A local average in the hard-core lattice gas on the square lattice with two types of bond

The infinite square lattice has sites A and B in each cell (x,y). With a bare letter meaning cell 0, the bonds of type 1 are the translates of A–A(0,1) and A–B; those of type 2 are the translates of A–B(−1,0) and B–B(0,1). Each site holds n = 0 or 1 particles. The Boltzmann weight has a factor (1 − nᵢnⱼ) for each bond of type 1 and 2^(nᵢnⱼ) for each bond of type 2. Bound ⟨nᵢ⟩ on site A, averaged over the lattice's symmetries, in any periodic Gibbs state.

Bounds are rounded outwards (lower ones down, upper ones up), and the gaps between them come from the printed numbers.

Averaging over lattice symmetries keeps a state Gibbs. In a Gibbs state any finite set of free sites has Boltzmann probabilities given its boundary (the Dobrushin–Lanford–Ruelle equations), but the boundary's distribution is unknown. So any quantity's average lies between its least and greatest conditional mean, and terms that average to zero by symmetry may be added to it first. The tables give these conditional means, with one boundary state for each distinct row of means, and in each ⟨X⟩ is the wanted average. Boundary states that break an exclusion, or leave the free sites no allowed state, cannot occur and are left out.

Let site 0 = A be free, with the boundary 1 = A(0,1), 2 = A(0,−1), 3 = B, 4 = B(−1,0). Take X = n₀, Y = (n₁ + n₂)/2, V = n₃ and W = n₄. By symmetry ⟨X⟩ = ⟨Y⟩ and ⟨V⟩ = ⟨W⟩.
boundary | odds 0:1 | X | Y | V | W | X − (X − Y) | X − (1/4)(X − Y) + (1/8)(V − W)
0000 | 1:1 | 1/2 | 0 | 0 | 0 | 0 | 3/8
0001 | 1:2 | 2/3 | 0 | 0 | 1 | 0 | 3/8
0010 | 1:0 | 0 | 0 | 1 | 0 | 0 | 0.125
0011 | 1:0 | 0 | 0 | 1 | 1 | 0 | 0
0100 | 1:0 | 0 | 1/2 | 0 | 0 | 0.500 | 0.125
0101 | 1:0 | 0 | 1/2 | 0 | 1 | 0.500 | 0
0110 | 1:0 | 0 | 1/2 | 1 | 0 | 0.500 | 0.250
0111 | 1:0 | 0 | 1/2 | 1 | 1 | 0.500 | 0.125
1100 | 1:0 | 0 | 1 | 0 | 0 | 1.000 | 0.250
1101 | 1:0 | 0 | 1 | 0 | 1 | 1.000 | 0.125
1110 | 1:0 | 0 | 1 | 1 | 0 | 1.000 | 3/8
1111 | 1:0 | 0 | 1 | 1 | 1 | 1.000 | 0.250
X − (X − Y) is least at 0000, 0001 and two other rows, so ⟨X⟩ ≥ 0. X − (1/4)(X − Y) + (1/8)(V − W) is greatest at 0000, 0001 and 1110, so ⟨X⟩ ≤ 3/8.

Let sites 0 = A and 1 = B be free, with the boundary 2 = A(0,1), 3 = A(0,−1), 4 = B(−1,0), 5 = A(1,0), 6 = B(0,1), 7 = B(0,−1). Take X = n₀, Y = (n₂ + n₃)/2, V = n₄ and W = (n₆ + n₇)/2. By symmetry ⟨X⟩ = ⟨Y⟩ and ⟨V⟩ = ⟨W⟩.
boundary | odds 00:01:10 | X | Y | V | W | X − (7/20)(X − Y) − (1/18)(V − W) | X − (1/4)(X − Y) − (1/8)(V − W)
000000 | 1:1:1 | 1/3 | 0 | 0 | 0 | 0.217 | 1/4
000001 | 1:2:1 | 1/4 | 0 | 0 | 1/2 | 0.190 | 1/4
000011 | 1:4:1 | 1/6 | 0 | 0 | 1 | 0.164 | 1/4
000100 | 1:2:1 | 1/4 | 0 | 0 | 0 | 0.163 | 0.188
000101 | 1:4:1 | 1/6 | 0 | 0 | 1/2 | 0.136 | 0.188
000111 | 1:8:1 | 1/10 | 0 | 0 | 1 | 0.121 | 0.200
001000 | 1:1:2 | 1/2 | 0 | 1 | 0 | 0.269 | 1/4
001001 | 1:2:2 | 2/5 | 0 | 1 | 1/2 | 0.232 | 0.238
001011 | 1:4:2 | 2/7 | 0 | 1 | 1 | 0.186 | 0.214
001100 | 1:2:2 | 2/5 | 0 | 1 | 0 | 0.204 | 0.175
001101 | 1:4:2 | 2/7 | 0 | 1 | 1/2 | 0.158 | 0.152
001111 | 1:8:2 | 2/11 | 0 | 1 | 1 | 13/110 | 0.136
010000 | 1:1:0 | 0 | 1/2 | 0 | 0 | 0.175 | 0.125
010010 | 1:2:0 | 0 | 1/2 | 0 | 1/2 | 0.203 | 0.188
011000 | 1:1:0 | 0 | 1/2 | 1 | 0 | 0.119 | 0
011010 | 1:2:0 | 0 | 1/2 | 1 | 1/2 | 0.147 | 0.063
110000 | 1:1:0 | 0 | 1 | 0 | 0 | 0.350 | 1/4
111000 | 1:1:0 | 0 | 1 | 1 | 0 | 0.294 | 0.125
X − (7/20)(X − Y) − (1/18)(V − W) is least at 001111, so ⟨X⟩ ≥ 13/110. X − (1/4)(X − Y) − (1/8)(V − W) is greatest at 000000, 000001 and three other rows, so ⟨X⟩ ≤ 1/4.

Using every such identity gives a linear program for the boundary states' probabilities. Each row below adds one set of free sites, which replaces any that it contains. Gaps are relative to |⟨nᵢ⟩|, which is 0.189 at the last row's midpoint.
region added | unknowns | ⟨nᵢ⟩ ≥ | ⟨nᵢ⟩ ≤ | gap | time
each single site | 24 | 0.083 | 0.375 | 154% | 0.01 s
A, A(0,1) | 48 | 0.113 | 0.244 | 69% | 0.01 s
B(−1,0), A | 76 | 0.115 | 0.243 | 68% | 0.02 s
A, B | 100 | 0.170 | 0.206 | 19% | 0.03 s
B(−1,0), A, A(0,1) | 152 | 0.170 | 0.200 | 16% | 0.04 s
A, B, A(0,1) | 224 | 0.175 | 0.194 | 10% | 0.09 s
A, B(−1,1), A(0,1), A(0,2) | 240 | 0.180 | 0.194 | 7.4% | 0.09 s
A, B(−1,1), A(0,1), B(0,1), A(0,2) | 144 | 0.181 | 0.194 | 6.9% | 0.03 s
B(−1,0), A, B(−1,1), A(0,1), B(0,1), A(0,2) | 384 | 0.1840 | 0.1919 | 4.2% | 0.3 s
A, B, A(0,1), B(0,1), A(1,1), A(0,2), B(0,2) | 696 | 0.1852 | 0.1919 | 3.5% | 2 s

In row 9, the range is [0.0399, 0.4694] from one region and its own symmetries alone, [0.1740, 0.2053] with identities between single sites and [0.1831, 0.1926] with those between pairs. Using translations as the only lattice symmetry gives [0.1825, 0.1920]. The largest shifts, in total variation, that each neighbour alone can cause in a site's distribution sum to as much as 3×2/3 + 1/6 ≈ 2.17, so Dobrushin's criterion does not apply. With the weight 2^(nᵢnⱼ) changed to w^(nᵢnⱼ), row 9 gives [0.2044, 0.2089] at w = 5/4, [0.1978, 0.2032] at w = 3/2, [0.1593, 0.1708] at w = 3 and [0.1248, 0.1371] at w = 5.